The best shape of cluster for the Kondo lattice model on the stacked honeycomb lattice at n = 1/2

Spin-½ electrons move on an infinite three-dimensional lattice with sites A and B in each cell. Each site i also has a localized spin ½, labelled i′. Each cell's bonds, with the far end's cell offset in brackets, are of two types:
  α: A–B, B–A(1,0,0), B–A(0,1,0), with t = 1
  β (between layers): A–A(0,0,1), B–B(0,0,1), with t = 0.5
Each site has five bonds.

  H = −Σ_bonds t T_ij + Σ_sites J_K S_i·S_i′,

with T_ij = Σ_σ (c†_iσ c_jσ + h.c.), n_i = n_i↑ + n_i↓ and S_i the spin at i. Here J_K = 4. There are n = 1/2 electrons per site, or 1 per cell, and e is the ground-state energy per site.

Which of these clusters of four sites gives the highest lower bound on e? Sites are named by position, so B100 is site B of cell (1,0,0).
  (a) A000 B000 A001 A002
  (b) A000 A001 B001 B002
  (c) A000 A001 B001 A002
  (d) A000 B000 A001 A010
  (e) A000 B000 B001 A011
  (f) A000 B000 B001 A010
  (g) A000 B000 A001 B001

Bounds are rounded outwards (lower ones down, upper ones up), and a tiny safety margin can shift even round values. Gaps come from the printed numbers.

Averaging a ground state over the lattice's symmetries keeps its energy and gives equivalent terms equal means. All sites are equivalent. So if a cluster operator h has the same total coefficient, for each type of term, as one cell of H − μ Σ n_i, then 2e − μ = ⟨h⟩, which is at least the lowest level λ of h over all sectors of particle number and Sᶻ. Each bound has its own best μ, and a cluster's means refer to a mixture of the lowest states of h with the right density. A cell has three α bonds and two β bonds, so with the sites numbered as listed, equal weights are:
cluster | bonds | shape | weight of a bond (α, β) | of a site
(a) | α 12, β 13 34 | path | 3, 1 | 1/2
(b) | α 23, β 12 34 | path | 3, 1 | 1/2
(c) | α 23, β 12 24 | star | 3, 1 | 1/2
(d) | α 12 24, β 13 | path | 3/2, 2 | 1/2
(e) | α 12 34, β 23 | path | 3/2, 2 | 1/2
(f) | α 12 24, β 23 | star | 3/2, 2 | 1/2
(g) | α 12 34, β 13 24 | 4-ring | 3/2, 1 | 1/2

Upper bounds come from trial states. Uncorrelated sites, filled at random so as to minimize just the on-site terms, have energy −1.5. A Fermi sea among frozen local spins (hardly any net spin) gives e ≤ −1.4000. Separate rods holding 1/2 of the bonds, in matrix-product states of bond dimension 120, give e ≤ −1.9979. A gap is the distance from a lower bound to −1.9979, relative to the energy −1.5 + 1.9979 = 0.4979 gained over the uncorrelated sites.

Each bound is at its best μ. N lists the particle numbers in one optimal mixture, with uncertified probabilities.
cluster | equal weights | optimized weights | gap | N | seconds
(a) | −3.2237 | −2.8189 | 165% | 2 | 0.6
(b) | −3.2653 | −2.7813 | 157% | 2 | 0.2
(c) | −3.2645 | −2.7662 | 154% | 2 | 0.3
(d) | −2.7741 | −2.6694 | 135% | 2 | 0.3
(e) | −2.8097 | −2.7960 | 160% | 2 | 0.2
(f) | −2.7151 | −2.5285 | 107% | 2 | 0.3
(g) | −2.7594 | −2.7594 | 153% | 2 | 0.2

Cluster (f) is best either way. More bonds do not settle it: (g) has 4, against 3 in (f). Reweighting helps (c) most, by 0.4983.

The weights of (a), at μ = −3.31, round to
  h = −3 T_12 − T_13 + 4.43 S_1·S_1′ + 3.54 S_2·S_2′ + 0.03 S_3·S_3′ + 3.71 n_1 + 2.76 n_2 + 0.15 n_3.
With 0, 1, 2, … electrons the lowest levels are about 0.00, −2.325, −2.330, −2.330, −2.330, −2.27, −1.18, 4.39, 13.24. The proved minimum gives e ≥ [−2.3301 − 3.31]/2 ≥ −2.8201. A separate certificate, not shown, has less rounded coefficients, and its own minimum over all particle numbers gives −2.8189.

The weights of (d), at μ = −3.64, round to
  h = −2.05 T_12 − 0.95 T_24 − T_13 + 3.11 S_1·S_1′ + 3.04 S_2·S_2′ + 0.95 S_3·S_3′ + 0.9 S_4·S_4′ + 2.89 n_1 + 2.83 n_2 + 0.8 n_3 + 0.76 n_4.
The levels are about 0.00, −1.48, −1.699, −1.52, −0.76, 0.90, 2.78, 7.65, 14.56. The proved minimum gives e ≥ [−1.6988 − 3.64]/2 = −2.6694.

For (f), at μ = −3.41, h is the sum over rows of the coefficient times the average of the operators.
operators | equal share | mean at equal shares (uncertified) | optimized coefficient, rounded
S_i·S_i′, total 8:
  S_1·S_1′, S_4·S_4′ | 1/2 | −0.29 | 2.99
  S_2·S_2′ | 1/4 | −0.17 | 4.33
  S_3·S_3′ | 1/4 | −0.12 | 0.68
n_i, total 6.82:
  n_1, n_4 | 1/2 | 0.50 | 2.47
  n_2 | 1/4 | 0.76 | 3.79
  n_3 | 1/4 | 0.24 | 0.56
The terms that leave no choice add −3(T_12 + T_24)/2 − T_23.
The levels are about 0.00, −1.646, −1.649, −1.625, −1.04, 0.23, 2.56, 5.78, 13.64. The proved minimum gives e ≥ [−1.6495 − 3.41]/2 ≥ −2.5298. A separate certificate with less rounded coefficients gives −2.5285. Equal weights let ⟨n_2⟩ exceed ⟨n_3⟩ by 0.52, and the optimum brings both to about 0.50.

The gap 0.5306 of (f) splits among the terms of H by the difference of their uncertified means:
term | coefficient per site | mean in the bound | in the best trial state | part of the gap
T_ij on α bonds | −1.5 | 0.6924 | 0.4048 | 0.431
T_ij on β bonds | −0.5 | 0.5632 | 0.0000 | 0.282
S_i·S_i′ | 4 | −0.3021 | −0.3477 | −0.182

Two shapes can share H, each adding its own λ. Pairing (f) with (a), (b), (c), (d), (e) or (g) gains nothing at this precision.

Result: −2.5285 ≤ e ≤ −1.9979, a gap of 107%. The lower bound comes from the separate certificate for cluster (f).

With J_K set to zero, the optimized bounds become (a) −2.0001, (b) −2.0001, (c) −2.0001, (d) −2.0001, (e) −2.0001, (f) −2.0001 and (g) −2.0001, so now (a), (b), (c), (d), (e), (f) and (g) tie for best.